Ten quantum particles joined as a tree with four leaves: bounds from springs

Ten distinguishable particles of mass 1, except that number 8 has mass 10, move in the three-dimensional continuum at zero total momentum. They are bonded along 1–2, 1–3, 2–5, 2–8, 2–10, 3–4, 5–6, 6–7, 8–9, and H = Σpᵢ²/2mᵢ + Σ_bonds v(r), with ħ = 1. Bound the ground-state energy E for v = −1/r and v = r⁶.

Bounds are rounded outwards (lower ones down, upper ones up), and the constants in their formulas in the safe direction. Percentages come from the printed numbers.

If the kinetic energy is at least Σap², with each p conjugate to its bond, then E is at least the sum of the lowest levels e(a) of ap² + v. The naive split divides each particle's 1/2m equally among its bonds. Any springs kr²/2 on the bonds give a split that wastes nothing: if their ground state has ⟨r²⟩ = (3/2)D on a bond, then a = kD²/2 and p = Σₗ⟨rₗ·r⟩pₗ/⟨r²⟩ (optimized Hall–Post). In the tables D, a and e are rounded down in turn, and sums count each bond of a row. For k = 1 the normal modes' z = ω² solve (z³ − 5z² + 6z − 1)(10z⁶ − 112z⁵ + 440z⁴ − 767z³ + 621z² − 210z + 19) = 0, and are 0.138, 0.198, 0.618, 1.11, 1.35, 1.55, 2.96, 3.25, 5.02, so Σω = ΣD ≈ 10.83.
bonds | naive a | D | a
1–2, 2–5 | 1/4 + 1/8 = 3/8 | 1.20098 | 0.72117
1–3, 5–6 | 1/4 + 1/4 = 1/2 | 1.28333 | 0.82346
2–8 | 1/8 + 1/40 = 3/20 | 0.80527 | 0.32422
2–10 | 1/8 + 1/2 = 5/8 | 1.29510 | 0.83864
3–4, 6–7 | 1/4 + 1/2 = 3/4 | 1.35656 | 0.92012
8–9 | 1/40 + 1/2 = 21/40 | 1.04702 | 0.54812

For v = −1/r, scaling gives e(a) = −0.25/a. The best springs obey k ∝ 1/D^(3/2), solved by iteration (0.1 s) and rounded.
bond | naive e | e at k = 1 | tuned k | D | a | e
1–2 (×2) | −0.6667 | −0.3467 | 0.25 | 2.3415 | 0.6853 | −0.3649
1–3 (×2) | −0.5000 | −0.3036 | 0.16 | 3.1657 | 0.8017 | −0.3119
2–8 | −1.6667 | −0.7711 | 1 | 0.9309 | 0.4332 | −0.5772
2–10 | −0.4000 | −0.2982 | 0.18 | 2.9015 | 0.7576 | −0.3300
3–4 (×2) | −0.3334 | −0.2718 | 0.11 | 4.0382 | 0.8968 | −0.2788
8–9 | −0.4762 | −0.4562 | 0.49 | 1.4949 | 0.5475 | −0.4567
Summing over bonds gives E ≥ −5.5431 (naive), −3.3697 (k = 1) and −3.2751 (tuned k). Parabolas α + 0.136 kr²/2 that touch v lie above it, so envelope theory gives Σα + (3/2)Σω ≤ −4.3636 + 7.8870 × √0.136, and E ≤ −1.4550. A Gaussian with variances sD has ⟨H⟩ ≤ 1.9718/s − 4.6817/√s, so E ≤ −2.7789 at s = 0.709. Write it as exp(−ρ²/4s). Any function of this hyperradius ρ sees at most −0.29212∇² − 23.643/ρ in 27 dimensions, the operator that reproduces those terms, so E ≤ −2.8307. On a tree, a product of two-body ground states has no cross terms, so E ≤ 7 e(1) + 2 e(11/20) ≤ −2.6590.
Thus −3.2751 ≤ E ≤ −2.8307. Relative to the best upper bound, the three splits fall short by 96%, 19% and 16%, and the envelope misses by 49%. Tuning the springs closes 18% of the gap left at k = 1.

For v = r⁶, scaling gives e(a) ≥ 4.33859 a^(3/4). The best springs obey k ∝ D², solved by iteration (0.1 s) and rounded.
bond | naive e | e at k = 1 | tuned k | D | a | e
1–2 (×2) | 2.079 | 3.3952 | 0.89 | 1.28168 | 0.73100 | 3.4299
1–3 (×2) | 2.579 | 3.7504 | 0.95 | 1.31962 | 0.82716 | 3.7630
2–8 | 1.045 | 1.8641 | 0.56 | 1.01600 | 0.28903 | 1.7102
2–10 | 3.049 | 3.8021 | 0.96 | 1.33505 | 0.85553 | 3.8594
3–4 (×2) | 3.496 | 4.0759 | 1 | 1.35874 | 0.92308 | 4.0858
8–9 | 2.675 | 2.7637 | 0.77 | 1.19353 | 0.54843 | 2.7649
Summing over bonds gives E ≥ 23.077 (naive), 30.8729 (k = 1) and 30.8919 (tuned k). Parabolas α + 4.99 kr²/2 that touch v lie below it, so envelope theory gives Σα + (3/2)Σω ≥ −11.478 + 15.413 × √4.99, and E ≥ 22.952. A Gaussian with variances sD has ⟨H⟩ ≤ 3.8535/s + 1990.1 s³, so E ≤ 32.236 at s = 0.159. Functions of its hyperradius see at most −0.57089∇² + 0.081989 ρ⁶ in 27 dimensions, so E ≤ 31.962. On a tree, a product of two-body ground states has no cross terms, so E ≤ 7 e(1) + 2 e(11/20) ≤ 35.913, as e(1) ≤ 4.3386.
Thus 30.8919 ≤ E ≤ 31.962. Relative to the best upper bound, the three splits fall short by 28%, 3.4% and 3.3%, and the envelope misses by 28%. Tuning the springs closes 2% of the gap left at k = 1.